Testing the harmonic approximation for a quadratic-plus-quartic potential on the line

(a) A particle on the line has H = −d²/dx² + V with V = 4x⁴ + x²/2 (ħ²/2m = 1). E₀ is its lowest energy. Let C be the estimate of E₀ from the harmonic approximation at the minimum of V. Prove or refute the claim E₀ ≥ C.
(b) As in (a), with V = 4x⁴ + x².
(c) As in (a), with V = 4x⁴ + 4x².

Bounds are rounded outwards (lower ones down, upper ones up), and in the proof C is rounded towards E₀. Gaps and percentages come from the rounded numbers as printed.

(a) The ground state has no node, so work among even states. By symmetry all formulas are written for x > 0.

V is least at x = 0, where V ≈ (1/2)x², a 1-dimensional oscillator. So C = √(1/2) = √2/2 < 0.71.

For real W(x), integrating ‖ψ′ + Wψ‖² by parts gives H = A†A + U, with A = d/dx + W and U = V + W′ − W² (W(0) = 0 leaves no boundary term). As A†A ≥ 0, E₀ ≥ inf U, and a number lies under U if the difference can be written with no negative term. With W = ax, U = 4x⁴ + (1/2 − a²)x² + a, and inf U is largest near a = 1.69. For W = 2x,
  W′ = 2 and W² = 4x²
  U = 4x⁴ − 7x²/2 + 2
  U − 79/64 = 4x⁴ − 7x²/2 + 49/64 = 4(x² − 7/16)² ≥ 0
so E₀ ≥ 79/64 > 1.23. That exceeds C, so the claim is true here.

Upper bound. The mean energy of any trial state is at least E₀. The state ψ = e^(−ax²/2) has ⟨xⁿ⁺²⟩/⟨xⁿ⟩ = (n + 1)/(2a), and kinetic energy a/2. So ⟨H⟩ = a/2 + 3/a² + 1/(4a), which has a minimum near a = 2.36, and a = 5/2 gives E₀ ≤ 5/4 + 12/25 + 1/10 = 183/100 = 1.83.

A more flexible state does better. Take ψ = (1 + x²)φ with φ = e^(−7x²/4), so that ψ′/φ = −7x³/2 − 3x/2. Averaging over the normalized φ², ⟨xⁿ⁺²⟩/⟨xⁿ⟩ = (n + 1)/7, so ⟨x²⟩ = 1/7, ⟨x⁴⟩ = 3/49, ⟨x⁶⟩ = 15/343 and ⟨x⁸⟩ = 15/343. Then
  norm = ⟨x⁴ + 2x² + 1⟩ = 3/49 + 2/7 + 1 = 66/49
  kinetic = ⟨49x⁶/4 + 21x⁴/2 + 9x²/4⟩ = 15/28 + 9/14 + 9/28 = 3/2
  potential = ⟨4x⁸ + 17x⁶/2 + 5x⁴ + x²/2⟩ = 60/343 + 255/686 + 15/49 + 1/14 = 317/343
and E₀ ≤ (3/2 + 317/343)/(66/49) = 1663/924 < 1.80.

So 1.23 ≤ E₀ ≤ 1.80, a gap of 32% of the zero-point energy. Numerically (uncertified) E₀ ≈ 1.795. On the same scale the lower bound misses it by 31%, and the upper bounds 1.83 and 1.80 by 1.9% and 0.28%. C ≈ 0.707 lies below the numerical E₀ by 61% of that scale.

(b) V is least at x = 0, where V ≈ x², a 1-dimensional oscillator. So C = 1.

With W = ax, U = 4x⁴ + (1 − a²)x² + a, and inf U is largest near a = 1.80. For W = 2x,
  W′ = 2 and W² = 4x²
  U = 4x⁴ − 3x² + 2
  U − 23/16 = 4x⁴ − 3x² + 9/16 = 4(x² − 3/8)² ≥ 0
so E₀ ≥ 23/16 = 1.4375. That exceeds C, so the claim is true here.

Upper bound. The state ψ = e^(−ax²/2) has ⟨xⁿ⁺²⟩/⟨xⁿ⟩ = (n + 1)/(2a), and kinetic energy a/2. So ⟨H⟩ = a/2 + 3/a² + 1/(2a), which has a minimum near a = 2.43, and a = 5/2 gives E₀ ≤ 5/4 + 12/25 + 1/5 = 193/100 = 1.93.

A more flexible state does better. Take ψ = (1 + x²)φ with φ = e^(−15x²/8), so that ψ′/φ = −15x³/4 − 7x/4. Averaging over the normalized φ², ⟨xⁿ⁺²⟩/⟨xⁿ⟩ = 2(n + 1)/15, so ⟨x²⟩ = 2/15, ⟨x⁴⟩ = 4/75, ⟨x⁶⟩ = 8/225 and ⟨x⁸⟩ = 112/3375. Then
  norm = ⟨x⁴ + 2x² + 1⟩ = 4/75 + 4/15 + 1 = 33/25
  kinetic = ⟨225x⁶/16 + 105x⁴/8 + 49x²/16⟩ = 1/2 + 7/10 + 49/120 = 193/120
  potential = ⟨4x⁸ + 9x⁶ + 6x⁴ + x²⟩ = 448/3375 + 8/25 + 8/25 + 2/15 = 3058/3375
and E₀ ≤ (193/120 + 3058/3375)/(33/25) = 67889/35640 < 1.9049.

So 1.4375 ≤ E₀ ≤ 1.9049, a gap of 25% of the zero-point energy. Numerically (uncertified) E₀ ≈ 1.90314. On the same scale the lower bound misses it by 24%, and the upper bounds 1.9300 and 1.9049 by 1.4% and 0.092%. C = 1 lies below the numerical E₀ by 47% of that scale.

(c) V is least at x = 0, where V ≈ 4x², a 1-dimensional oscillator. So C = 2.

With W = ax, U = 4x⁴ + (4 − a²)x² + a, and inf U is largest near a = 2.38. For W = 5x/2,
  W′ = 5/2 and W² = 25x²/4
  U = 4x⁴ − 9x²/4 + 5/2
  U − 13/6 = 4x⁴ − 9x²/4 + 1/3 = 4(x² − 9/32)² + 13/768 ≥ 0
so E₀ ≥ 13/6 > 2.1666. That exceeds C, so the claim is true here.

Upper bound. The state ψ = e^(−ax²/2) has ⟨xⁿ⁺²⟩/⟨xⁿ⟩ = (n + 1)/(2a), and kinetic energy a/2. So ⟨H⟩ = a/2 + 3/a² + 2/a, which has a minimum near a = 2.86, and a = 3 gives E₀ ≤ 3/2 + 1/3 + 2/3 = 5/2 = 2.5.

A more flexible state does better. Take ψ = (1 + 4x²/5)φ with φ = e^(−2x²), so that ψ′/φ = −16x³/5 − 12x/5. Averaging over the normalized φ², ⟨xⁿ⁺²⟩/⟨xⁿ⟩ = (n + 1)/8, so ⟨x²⟩ = 1/8, ⟨x⁴⟩ = 3/64, ⟨x⁶⟩ = 15/512 and ⟨x⁸⟩ = 105/4096. Then
  norm = ⟨16x⁴/25 + 8x²/5 + 1⟩ = 3/100 + 1/5 + 1 = 123/100
  kinetic = ⟨256x⁶/25 + 384x⁴/25 + 144x²/25⟩ = 3/10 + 18/25 + 18/25 = 87/50
  potential = ⟨64x⁸/25 + 224x⁶/25 + 52x⁴/5 + 4x²⟩ = 21/320 + 21/80 + 39/80 + 1/2 = 421/320
and E₀ ≤ (87/50 + 421/320)/(123/100) = 4889/1968 < 2.4843.

So 2.1666 ≤ E₀ ≤ 2.4843, a gap of 13% of the zero-point energy. Numerically (uncertified) E₀ ≈ 2.48371. On the same scale the lower bound misses it by 13%, and the upper bounds 2.5000 and 2.4843 by 0.66% and 0.024%. C = 2 lies below the numerical E₀ by 19% of that scale.